Slowest relaxation of a stirred mixture of 4 species

N particles react by
2A ⇌ 2D, k = 2 forward, 2 back
A + B ⇌ 2B, k = 2 forward, 2 back
A + B ⇌ 2D, k = 1 forward, 1 back
A + C ⇌ A + D, k = 1 forward, 3 back
2B ⇌ 2C, k = 18 forward, 2 back
at rates k·nn′/N, or k·n(n − 1)/N for like reactants. Bound the master equation's least nonzero decay rate Δ, over all compositions, as N → ∞.

All bounds are rounded outwards (lower ones down, upper ones up). The percentage width comes from the printed bounds.

Write dp/dt = −Hp/N. Detailed balance holds at A:B:C:D = 1:1:3:1, so H is similar to a sum of positive terms hᵢⱼ, one for each pair of particles. Two particles: H = [[4,0,0,0,−4], [0,3,−4,0,−2], [0,−2,40,−4,0], [0,0,−36,4,0], [−4,−1,0,0,6]] on AA,AB,BB,CC,DD; H = [[1,−3], [−1,3]] on AC,AD; and H = 0 on any other pair. So a pair term has norm at most 43.814.

Upper bounds. The fractions obey a′ = −4a² − 3ab + 2b² + 5d², b′ = ab − 38b² + 4c² + d², c′ = −ac + 3ad + 36b² − 4c², d′ = 4a² + 2ab + ac − 3ad − 6d². Near an equilibrium, linear observables are eigenfunctions up to an error of order 1/√N, so each nonzero eigenvalue x of the linearized dynamics is at least Δ. Its matrix is minus the Jacobian. For example, by composition A:B:C:D,
1:1:3:1 has [[11,−1,0,−10], [−1,75,−24,−2], [0,−72,25,−3], [−10,−2,−1,15]]/6, x(9x³ − 189x² + 701x − 398) = 0, so Δ ≤ 0.6930.

Lower bounds. H² sums products of pair terms that coincide (≥ 0), share one particle (T) or are disjoint (R ≥ 0). If T + tR ≥ κH for n particles and some fixed t, averaging over the n-subsets of N particles gives T + tR(n − 3)/(N − 3) ≥ κH(N − 2)/(n − 2). For large N the left side is at most H², so Δ ≥ κ/(n − 2). For n = 3, κ is the least generalized eigenvalue away from the zero mode. On the classes of connected states on which H acts:
AAA,AAB,ABB,ACC,ACD,ADD,BBB,BCC,BDD: H = [[12,0,0,0,0,−4,0,0,0], [0,10,−4,0,0,−2,0,0,−4], [0,−4,46,−4,0,0,−12,0,−2], [0,0,−36,6,−3,0,0,0,0], [0,0,0,−2,4,−6,0,0,0], [−12,−2,0,0,−1,12,0,0,0], [0,0,−4,0,0,0,120,−4,0], [0,0,0,0,0,0,−108,4,0], [0,−4,−2,0,0,0,0,0,6]], T = [[96,0,0,0,4,−56,0,0,0], [0,66,−52,0,2,−26,48,0,−16], [0,−52,538,−32,12,4,−1476,32,−70], [0,0,−288,18,−18,18,432,0,72], [72,12,72,−12,12,−72,0,0,0], [−168,−26,4,2,−12,124,0,0,8], [0,16,−492,16,0,0,9624,−320,4], [0,0,288,0,0,0,−8640,288,0], [0,−16,−70,8,0,8,12,0,2]], κ = −11.60
AAC,AAD,ABC,ABD,BBC,BBD,CCC,CCD,CDD,DDD: H = [[6,−6,0,0,0,0,0,0,−4,0], [−2,10,0,0,0,0,0,0,0,−12], [0,0,4,−3,−4,0,0,0,−2,0], [0,0,−1,6,0,−4,0,0,0,−6], [0,0,−2,0,40,0,−12,0,0,0], [0,0,0,−2,0,40,0,−4,0,0], [0,0,0,0,−36,0,12,0,0,0], [0,0,0,0,0,−36,0,4,0,0], [−4,0,−1,0,0,0,0,0,6,0], [0,−4,0,−1,0,0,0,0,0,18]], T = [[24,−72,0,0,0,0,0,0,−8,72], [−24,104,0,8,0,0,0,0,8,−216], [0,0,6,−18,−4,12,0,0,−2,18], [0,16,−6,22,4,−12,0,0,2,−90], [0,0,−2,6,288,0,−96,0,0,0], [0,0,2,−6,0,0,0,0,0,0], [0,0,0,0,−288,0,96,0,0,0], [0,0,0,0,0,0,0,0,0,0], [−8,24,−1,3,0,0,0,0,0,0], [8,−72,1,−15,0,0,0,0,0,216]], κ³(κ − 8)(2κ⁵ − 37κ⁴ + 107κ³ + 375κ² − 968κ − 768) = 0, κ = −2.774
That proves nothing.

Lower bounds on Δ as n grows. Knabe's version uses only the n-particle gap ε and the pair term's norm, and the other columns are κ/(n − 2):
n | largest matrix | gap ε of H ≥ | Knabe (ε − 43.814)/(n − 2) | t = 0 | t = 1 | t = 100 | seconds
3 | 10 | 0.3187 | none | fails (≈ −12) | fails (≈ −12) | fails (≈ −12) | 0.01
4 | 19 | 0.4096 | none | fails (≈ −5.7) | fails (≈ −4.6) | fails (≈ −4.2) | 0.02
5 | 28 | 1.085 | none | fails (≈ −2.7) | fails (≈ −2.0) | 0.145 | 0.03
7 | 60 | 2.938 | none | fails (≈ −1.1) | fails (≈ −0.29) | 0.647 | 0.05
10 | 146 | 5.512 | none | fails (≈ −0.41) | 0.231 | 0.674 | 0.1
15 | 408 | 9.011 | none | fails (≈ −0.051) | 0.437 | 0.682 | 2

So 0.682 ≤ Δ ≤ 0.6930, a width of 1.6% of the upper bound. A worst state (uncertified) at n = 15, t = 100 has mean composition 18:16:49:17%, against 17:17:50:17% (100% in all before rounding) for the best equilibrium above.